The equation of state of the two-orbital Hubbard model on the dimerized chain

Spin-½ electrons move on an infinite one-dimensional lattice with sites A and B in each cell. Each site i also has a second orbital, labelled i′. Each cell's bonds, with the far end's cell offset in brackets, are of two types:
  α (strong): A–B, with t = 1, t′ = 0.5
  β (weak): B–A(1), with t = 0.8, t′ = 0.4
Each site has two bonds.

  H = Σ_bonds [−t T_ij − t′ T_i′j′] + Σ_sites [U d_i + U₂ d_i′ + ε′ n_i′ + U′ n_i n_i′],

with T_ij = Σ_σ (c†_iσ c_jσ + h.c.), n_i = n_i↑ + n_i↓ and d_i = n_i↑ n_i↓. Here U = 2, U₂ = 2, ε′ = 2 and U′ = 2. Let e(n) be the ground-state energy per site at n electrons per site. What do bounds on it prove about the chemical potential, the charge gap at n = 3 and phase separation?

Bounds are rounded outwards (lower ones down, upper ones up), and the lines' intercepts down; a tiny safety margin can shift even round values. Percentages come from the printed numbers.

Lower bounds come from Anderson's argument. In a symmetry-averaged state equivalent terms have equal means, so one cell of H − μ Σ (n_i + n_i′) has the same mean as any cluster operator h with the same total coefficient for each type of term. That mean is at least the lowest level of h over all particle numbers, or the sum of these if several clusters share h. All sites are equivalent. The coefficients are optimized on the sites A0 B0 (I) and B0 A1 (II), and then on A0 B0 A1 B1, there with T_ij and S_i·S_j allowed on further pairs (S_i the spin at i), in 4 s a point. Sites are named by position, so B1 is site B of cell 1. Upper bounds are from matrix-product states of bond dimension up to 56. The gap between the two is given relative to the energy that the upper bound gains over uncorrelated sites, filled at random so as to minimize just the on-site terms. No gap is given where the gain is under 0.01.

At n = 3, with sites numbered from 1 as listed, the coefficients on two sites, at μ = 6.18, round to
  h on I = −T_12 − 0.5 T_1′2′ + 2(d_1 + d_2)/2 + 2.22(d_1′ + d_2′)/2 + 2(n_1 n_1′ + n_2 n_2′)/2 − 4.18(n_1′ + n_2′)/2 − 6.18(n_1 + n_2)/2.
  h on II = −0.8 T_12 − 0.4 T_1′2′ + 2(d_1 + d_2)/2 + 1.78(d_1′ + d_2′)/2 + 2(n_1 n_1′ + n_2 n_2′)/2 − 4.18(n_1′ + n_2′)/2 − 6.18(n_1 + n_2)/2.
With 0, 1, 2, … electrons the lowest levels are about 0.00, −4.09, −7.74, −9.44, −10.62, −11.113, −11.129, −10.02, −8.50 on I; 0.00, −3.89, −7.36, −9.07, −10.36, −10.85, −11.010, −10.14, −8.94 on II. The proved minima give e ≥ [−11.1287 − 11.0105 + 6.18 × 6]/2 ≥ 7.470.

The table's other lower bounds, including all those on 4 sites, come from separate certificates that are not shown. Unless stated otherwise, what follows uses the better lower bound in each row. Each certificate holds at every density, as a line of slope μ below e(n).
n | lower bound, 2 sites | lower bound, 4 sites | upper bound | uncorrelated sites | gap | the better bound's line
1/2 | −0.901 | −0.810 | −0.722 | 0 | 12% | −0.481 − 0.659n
1 | −1.369 | −0.856 | −0.753 | 0 | 14% | −2.372 + 1.516n
3/2 | 0.068 | 0.190 | 0.278 | 1.000 | 12% | −3.854 + 2.696n
2 | 1.978 | 1.999 | 2.001 | 2.000 | – | −6.435 + 4.217n
5/2 | 4.486 | 4.618 | 4.662 | 5.000 | 13% | −9.737 + 5.742n
3 | 7.470 | 7.711 | 7.748 | 8.000 | 15% | −12.509 + 6.74n
7/2 | 11.549 | 11.618 | 11.662 | 12.000 | 13% | −17.261 + 8.251n
Exactly, e(0) = 0 and e(4) = 16.

Since e is convex, its slopes on either side of n lie between those of any chords to a lower and a higher density. The best chords give:
  n = 1/2: μ ≥ (−0.810 − 0)/0.5 ≥ −1.62 and μ ≤ (−0.753 + 0.810)/0.5 ≤ 0.12
  n = 1: μ ≥ (−0.856 + 0.722)/0.5 ≥ −0.27 and μ ≤ (0.278 + 0.856)/0.5 ≤ 2.27
  n = 3/2: μ ≥ (0.190 + 0.753)/0.5 ≥ 1.88 and μ ≤ (2.001 − 0.190)/0.5 ≤ 3.63
  n = 2: μ ≥ (1.999 − 0.278)/0.5 ≥ 3.44 and μ ≤ (4.662 − 1.999)/0.5 ≤ 5.33
  n = 5/2: μ ≥ (4.618 − 2.001)/0.5 ≥ 5.23 and μ ≤ (7.748 − 4.618)/0.5 ≤ 6.26
  n = 3: μ ≥ (7.711 − 4.662)/0.5 ≥ 6.09 and μ ≤ (11.662 − 7.711)/0.5 ≤ 7.91
  n = 7/2: μ ≥ (11.618 − 7.748)/0.5 ≥ 7.74 and μ ≤ (16 − 11.618)/0.5 ≤ 8.77
The charge gap at n = 3, the jump of the slope, is at most 7.91 − 6.09 = 1.82. Chords cannot show that it is positive.

If two densities coexist, e is linear between them. That rules out these pairs, and any that enclose them:
  0 and 1: mixed with weights 1/2 and 1/2, they have energy at least −0.428, but e(1/2) ≤ −0.722;
  1/2 and 3/2: mixed with weights 1/2 and 1/2, they have energy at least −0.310, but e(1) ≤ −0.753;
  1 and 2: mixed with weights 1/2 and 1/2, they have energy at least 0.571, but e(3/2) ≤ 0.278;
  3/2 and 5/2: mixed with weights 1/2 and 1/2, they have energy at least 2.404, but e(2) ≤ 2.001;
  2 and 3: mixed with weights 1/2 and 1/2, they have energy at least 4.855, but e(5/2) ≤ 4.662;
  5/2 and 7/2: mixed with weights 1/2 and 1/2, they have energy at least 8.118, but e(3) ≤ 7.748;
  3 and 4: mixed with weights 1/2 and 1/2, they have energy at least 11.855, but e(7/2) ≤ 11.662.

At a given μ the density minimizes e − μn. A line a + sn and a trial value Φ of e − μn then require a + (s − μ)n ≤ Φ.
  At μ = 1 the state with n = 1 reaches −1.753, so n ≥ (−1.753 + 0.481)/(−0.659 − 1) ≥ 0.76 and n ≤ (−1.753 + 2.372)/(1.516 − 1) ≤ 1.20.
  At μ = 3 the state with n = 3/2 reaches −4.222, so n ≥ (−4.222 + 2.372)/(1.516 − 3) ≥ 1.24 and n ≤ (−4.222 + 6.435)/(4.217 − 3) ≤ 1.82.
  At μ = 4.5 the state with n = 2 reaches −6.999, so n ≥ (−6.999 + 6.435)/(4.217 − 4.5) ≥ 1.99 and n ≤ (−6.999 + 9.737)/(5.742 − 4.5) ≤ 2.21.
  At μ = 6.5 the state with n = 3 reaches −11.752, so n ≥ (−11.752 + 9.737)/(5.742 − 6.5) ≥ 2.65 and n ≤ (−11.752 + 17.261)/(8.251 − 6.5) ≤ 3.15.